Two bosons on a ring with a sideways force

Two bosons (ħ = m = 1) move in the continuum on a ring of circumference 16, with −8 ≤ x ≤ 8, in the potential v(x) = −2 cos(πx/8). They have the softened dipolar repulsion w(r) = 0.5/(r² + 0.5625)^(3/2) along the chord r = (16/π)|sin(πΔx/16)|. E is the lowest level without flux. What does a flux Φ of half a quantum do?

Bounds, including those on w and one-particle levels, are rounded outwards (lower ones down, upper ones up). Gaps come from the printed numbers.

The lowest one-particle levels are:
Φ | orbital | free wavenumber | energy to first order in v | certified at least
0 | 1 | 0 | 0 + 0 | −1.728
0 | 2, 3 | ±(1/8)π | 0.077 + 0 ± 0 | −1.192, −0.678
0 | 4, 5 | ±(1/4)π | 0.308 + 0 ± 0 | −0.186, 0.281
½ | 1, 2 | ±(1/16)π | 0.019 + 0 ± 1.000 | −1.728, −1.192
Dropping w gives E ≥ −2 × 1.728 = −3.456, and w ≥ w(16/π) ≥ 0.003 raises that to −3.453.

A preliminary trial state gives E ≤ −3.09. Bazley's inequality w ≥ P[P(w + c)⁻¹P]⁻¹P − c holds for any projection P and shift c > 0. If P keeps the orbital products with energy under the cutoff −3.09 + c, all others stay at or above −3.09, and a finite matrix gives the bound. For the orbitals (1,1) alone, ⟨w⟩ ≈ 0.443 would become 1/1.239 − 0.5 ≈ 0.307 at c = 0.5. The cutoff −2.59 keeps (1,1) and (1,2), where 1/(w + 0.5) ≈ [[1.239, 0], [0, 1.249]]. From unrounded entries and orbital energies, H becomes [[−3.148, 0], [0, −2.618]], which gives −3.148. The best trial state's main configurations in the first eight orbitals have these uncertified weights.
orbitals | energy | in that matrix's lowest state | in the best trial state
(1,1) | −2 × 1.728 = −3.456 | 1.0000 | 0.9327
(1,3) | −1.728 − 0.678 = −2.406 | left out | 0.0313
(2,2) | −2 × 1.192 = −2.384 | left out | 0.0295
(2,4) | −1.192 − 0.186 = −1.378 | left out | 0.0023
(3,3) | −2 × 0.678 = −1.356 | left out | 0.0016
(1,5) | −1.728 + 0.281 = −1.447 | left out | 0.0007
(3,5) | −0.678 + 0.281 = −0.397 | left out | 0.0005
all others | – | under 0.0005 | 0.0014

Rayleigh–Ritz gives upper bounds, and gaps are relative to w's effect, 0.361.
c | cutoff | states | lower | upper | gap | time
0.5 | −2.59 | 2 | −3.15 | −3.01 | 39% | 30 ms
1.5 | −1.59 | 6 | −3.106 | −3.078 | 7.8% | 40 ms
3 | −0.09 | 17 | −3.0973 | −3.0908 | 1.8% | 40 ms
5 | 1.91 | 46 | −3.0954 | −3.0930 | 0.66% | 40 ms
10 | 6.91 | 149 | −3.09467 | −3.09434 | 0.091% | 70 ms
30 | 26.91 | 564 | −3.0945750 | −3.0945694 | 0.0016% | 0.45 s
So −3.0945750 ≤ E ≤ −3.0945694. The trial state has ⟨w⟩ ≈ 0.279 and largest natural occupations 1.926, 0.065, 0.008, 0.001.

The same method encloses the other state.
state | bound without w | main orbitals and weight | lower | upper | minus E
lowest level at Φ = ½ | −3.456 | (1,1), 93% | −3.0945750 | −3.0945693 | [−0.0000056, 0.0000057]
These enclosures do not resolve the ground state's shift, though the diamagnetic inequality says that it cannot be negative.

Other repulsions give:
w | ground state at Φ = 0 | at Φ = ½ | shift
0.05/(r² + 0.5625)^(3/2) | [−3.41095, −3.41094] | [−3.41095, −3.41094] | [−0.00001, 0.00001]
0.125/(r² + 0.5625)^(3/2) | [−3.34881, −3.34880] | [−3.34881, −3.34880] | [−0.00001, 0.00001]
0.25/(r² + 0.5625)^(3/2) | [−3.25370, −3.25368] | [−3.25370, −3.25368] | [−0.00002, 0.00002]
0.75/(r² + 0.5625)^(3/2) | [−2.97268, −2.97267] | [−2.97268, −2.97267] | [−0.00001, 0.00001]